Width of the third band of the optical superlattice −3 cos 2x + 12 cos 6x

An atom on the infinite line has H = −d²/dx² + V with V = −3 cos 2x + 12 cos 6x, of period π, in recoil units. Bound the width of band 3, counting the lowest as 1.

Bounds are rounded outwards (lower ones down, upper ones up). Percentages, and bounds on the width for this V, come from the printed numbers.

V is even, so by Floquet theory gap n lies between the levels aₙ and bₙ that grow out of cos nx and sin nx. Band 3 runs from max(a₂, b₂) to min(a₃, b₃), and bounding all four as below shows that these are a₂ and b₃. Subdividing the period proves V ≥ v = −13.6, against −15 from the amplitudes alone.

a₂ is the second level among 1, cos 2x, cos 4x, …, where
V × 1 = −3 cos 2x + 12 cos 6x
V cos 2x = −1.5 + 4.5 cos 4x + 6 cos 8x
V cos 4x = 4.5 cos 2x − 1.5 cos 6x + 6 cos 10x
V cos 6x = 6 − 1.5 cos 4x − 1.5 cos 8x + 6 cos 12x
V cos 8x = 6 cos 2x − 1.5 cos 6x − 1.5 cos 10x + 6 cos 14x
Twice the mean of f(H − E)g, for f and g up to cos 8x, is the matrix

  [−2E, −3, 0, 12, 0]
  [−3, 4 − E, 4.5, 0, 6]
  [0, 4.5, 16 − E, −1.5, 0]
  [12, 0, −1.5, 36 − E, −1.5]
  [0, 6, 0, −1.5, 64 − E]

At E = 2.889 its pivots in Gaussian elimination (exact in sign) are −5.78, 2.67, 5.52, 28.8 and −0.130. As two are negative, min–max gives a₂ < 2.889. On the omitted waves H − E ≥ q² + v − E, where q ≥ 10 is the wave number. So the Schur complement is at least the matrix minus Σ uuᵀ/(q² + v − E), with u each wave's column of couplings. For the lower bound take E = 2.853:

omitted | u | denominator
cos 10x | (0, 0, 6, 0, −1.5) | 100 − 13.6 − 2.853 = 83.547
cos 12x | (0, 0, 0, 6, 0) | 144 − 13.6 − 2.853 = 127.547
cos 14x | (0, 0, 0, 0, 6) | 196 − 13.6 − 2.853 = 179.547

The entries that change are
(3, 3): 13.147 − 36/83.547 ≈ 12.716105
(3, 5): 0 + 9/83.547 ≈ 0.107724
(4, 4): 33.147 − 36/127.547 ≈ 32.864751
(5, 5): 61.147 − 2.25/83.547 − 36/179.547 ≈ 60.919564

The pivots become −5.71, 2.72, 5.28, 28.4 and 0.0283. As only one is negative, a₂ ≥ 2.853.

b₃ is the second level among sin x, sin 3x, sin 5x, …, where
V sin x = 1.5 sin x − 1.5 sin 3x − 6 sin 5x + 6 sin 7x
V sin 3x = −1.5 sin x − 6 sin 3x − 1.5 sin 5x + 6 sin 9x
V sin 5x = −6 sin x − 1.5 sin 3x − 1.5 sin 7x + 6 sin 11x
V sin 7x = 6 sin x − 1.5 sin 5x − 1.5 sin 9x + 6 sin 13x
V sin 9x = 6 sin 3x − 1.5 sin 7x − 1.5 sin 11x + 6 sin 15x
Up to sin 9x the matrix is

  [2.5 − E, −1.5, −6, 6, 0]
  [−1.5, 3 − E, −1.5, 0, 6]
  [−6, −1.5, 25 − E, −1.5, 0]
  [6, 0, −1.5, 49 − E, −1.5]
  [0, 6, 0, −1.5, 81 − E]

At E = 3.521 its pivots are −1.02, 1.68, 24.9, 34.5 and −0.0945. As two are negative, b₃ < 3.521. For the lower bound take E = 3.517:

omitted | u | denominator
sin 11x | (0, 0, 6, 0, −1.5) | 121 − 13.6 − 3.517 = 103.883
sin 13x | (0, 0, 0, 6, 0) | 169 − 13.6 − 3.517 = 151.883
sin 15x | (0, 0, 0, 0, 6) | 225 − 13.6 − 3.517 = 207.883

The entries that change are
(3, 3): 21.483 − 36/103.883 ≈ 21.1365
(3, 5): 0 + 9/103.883 ≈ 0.0866
(4, 4): 45.483 − 36/151.883 ≈ 45.2460
(5, 5): 77.483 − 2.25/103.883 − 36/207.883 ≈ 77.2882

The pivots become −1.02, 1.70, 24.7, 34.4 and 0.204. As only one is negative, b₃ ≥ 3.517.

So 0.628 ≤ b₃ − a₂ ≤ 0.668. With other numbers of waves in each sector:

waves | a₂ | b₃ | uncertainty/width | time
2 | [−0.9, 5.0] | [3.2, 4.3] | 1061% | 3 ms
3 | [2.5, 3.7] | [3.36, 4.04] | 285% | 3 ms
4 | [2.73, 3.32] | [3.44, 3.87] | 155% | 3 ms
5 | [2.853, 2.889] | [3.5178, 3.5206] | 5.9% | 3 ms
6 | [2.8578, 2.8611] | [3.5180, 3.5197] | 0.76% | 3 ms
7 | [2.8580, 2.8595] | [3.51811, 3.51886] | 0.34% | 3 ms
8 | [2.858160, 2.858203] | [3.5181606, 3.5181623] | 0.0068% | 3 ms
9 | [2.8581631, 2.8581651] | [3.51816073, 3.51816148] | 0.00042% | 3 ms

The width therefore lies in [0.65999563, 0.65999838], about 13% of the free value 9 − 4. Against b₃ ≈ 3.518161, the upper bound from five waves, 3.520592, is 0.002431 too high and the lower one, 3.517887, is 0.000274 too low. Using the smallest denominator throughout would leave it 0.001426 too low. Aronszajn's projection of V − v on the same waves leaves it 0.000216 too low.

A band's Wannier function is centred on x = 0 if its two edges have the same parity, and on π/2 otherwise (Kohn, Zak). Certified with up to 24 waves, and rounded outwards:

band | bottom | top | centre
1 | a₀ ≥ −2.84 | a₁ ≤ −2.67 | 0
2 | b₁ ≥ −0.67 | b₂ ≤ −0.14 | 0
3 | a₂ ≥ 2.85 | b₃ ≤ 3.52 | π/2
4 | a₃ ≥ 14.25 | a₄ ≤ 16.93 | 0
5 | b₄ ≥ 18.97 | b₅ ≤ 25.85 | 0

Changing one amplitude:

amplitude of cos 6x | width of band 3
−12 | [1.11, 1.12]
0 | [4.34, 4.35]
6 | [1.86, 1.87]
12 | [0.659, 0.660]
24 | [0.0727, 0.0728]
36 | [0.00880, 0.00881]